The one-dimensional soft-Coulomb model of H₃⁺

Two electrons on a continuous line repel by w(r) = 1/√(r² + 0.25), in atomic units. Fixed nuclei of charges 1, 1 and 1 at x = −2.25, 0.75 and 2.25 attract each with v(x) = −1/√((x + 2.25)² + 0.25) − 1/√((x − 0.75)² + 0.25) − 1/√((x − 2.25)² + 0.25). E is the lowest singlet. Nuclear repulsion is not included.

Bounds, including those on v, orbital energies and Onsager's cost, are rounded outwards (lower ones down, upper ones up). Gaps come from the printed numbers.

Cutting the line at ±8 with Neumann conditions can only lower E, and v ≥ −0.409 outside. With one or two electrons out there, their repulsion dropped and the rest bounded as below, the energy is at least −2.385 − 0.409 = −2.794 or −2 × 0.409 = −0.818. So a lower bound for |x| < 8 holds on the whole line, up to −2.794.

At the nuclei, v(−2.25) = −2 − 1/√9.25 − 1/√20.5 = −2.550, v(0.75) = −1/√9.25 − 2 − 1/√2.5 = −2.961 and v(2.25) = −1/√20.5 − 1/√2.5 − 2 = −2.853. Inside the cuts, orbitals 1 to 4 have energies of at least −2.385, −1.804, −1.565, −0.898. Dropping w gives E ≥ −2 × 2.385 = −4.770.

Onsager: w is positive definite, so the two electrons with countercharges 0.4, 0.7 and 0.5 at −2.25, 0.75 and 2.25 have energy ≥ 0, self-terms included. In place of their repulsion, v becomes −0.6/√((x + 2.25)² + 0.25) − 0.3/√((x − 0.75)² + 0.25) − 0.5/√((x − 2.25)² + 0.25), at a cost of ½(2 + 0.4² + 0.7² + 0.5²)w(0) + 0.35w(1.5) + 0.28w(3) + 0.2w(4.5) ≤ 3.258. The new levels inside the cuts give E ≥ −2 × 0.949 − 3.258 = −5.156, worse than dropping w.

A preliminary trial state gives E ≤ −3.88. Bazley's inequality w ≥ P[P(w + c)⁻¹P]⁻¹P − c holds for any projection P and shift c > 0. If P keeps the orbital products with energy under the cutoff −3.88 + c, all others stay at or above −3.88, and a finite matrix gives the bound. For the orbitals (1,1) alone, ⟨w⟩ ≈ 1.139 would become 1/0.6775 − 0.5 ≈ 0.976 at c = 0.5. The cutoff −3.38 keeps (1,1), (1,2), (1,3) and (2,2), where 1/(w + 0.5) ≈ [[0.677, −0.060, 0.047, −0.050], [−0.060, 1.070, −0.252, 0.102], [0.047, −0.252, 0.815, −0.076], [−0.050, 0.102, −0.076, 0.851]]. From unrounded entries and orbital energies, H becomes [[−3.778, 0.063, −0.060, 0.075], [0.063, −3.669, 0.303, −0.091], [−0.060, 0.303, −3.117, 0.080], [0.075, −0.091, 0.080, −2.909]], which gives −3.893. The best trial state's main configurations in the first eight orbitals have these uncertified weights.
orbitals | energy | in that matrix's lowest state | in the best trial state
(1,2) | −2.385 − 1.804 = −4.189 | 0.4676 | 0.5100
(1,1) | −2 × 2.385 = −4.770 | 0.4038 | 0.3381
(1,3) | −2.385 − 1.565 = −3.950 | 0.1095 | 0.1185
(2,2) | −2 × 1.804 = −3.608 | 0.0191 | 0.0210
(2,3) | −1.804 − 1.565 = −3.369 | left out | 0.0082
(3,3) | −2 × 1.565 = −3.130 | left out | 0.0020
(1,4) | −2.385 − 0.898 = −3.283 | left out | 0.0005
all others | – | under 0.0005 | 0.0017

Rayleigh–Ritz with walls at ±8 gives upper bounds, and gaps are relative to w's effect, 0.884.
c | cutoff | Neumann states | lower | upper | gap | time
0.5 | −3.38 | 4 | −3.893 | −3.870 | 2.6% | 20 ms
1.5 | −2.38 | 14 | −3.8880 | −3.8844 | 0.41% | 30 ms
3 | −0.88 | 39 | −3.8870 | −3.8857 | 0.15% | 30 ms
10 | 6.12 | 195 | −3.886498 | −3.886421 | 0.0087% | 70 ms
30 | 26.12 | 617 | −3.8864767 | −3.8864730 | 0.00042% | 0.42 s
At the fixed cutoff 6.12, c = 0.5 gives −3.886966, c = 5 gives −3.886559, c = 10 gives −3.886498 and c = 11 gives only the omitted states' 6.12 − 11 = −4.88. Altogether −3.8864767 ≤ E ≤ −3.8864730.

Moving the three nuclei gives:
spacings | nuclear repulsion | that plus E
2, 0.5 | w(0.5) + w(2) + w(2.5) = 2.2915 | [−2.66887, −2.66885]
2.5, 1 | w(1) + w(2.5) + w(3.5) = 1.5695 | [−2.78088, −2.78086]
3, 1.5 | w(1.5) + w(3) + w(4.5) = 1.18211656 | [−2.7043602, −2.7043564]
3.5, 2 | w(2) + w(3.5) + w(5.5) = 0.9490 | [−2.61045, −2.61044]
4.5, 3 | w(3) + w(4.5) + w(7.5) = 0.6827 | [−2.46932, −2.46931]
So along this path the total has a local minimum between (2, 0.5) and (3, 1.5).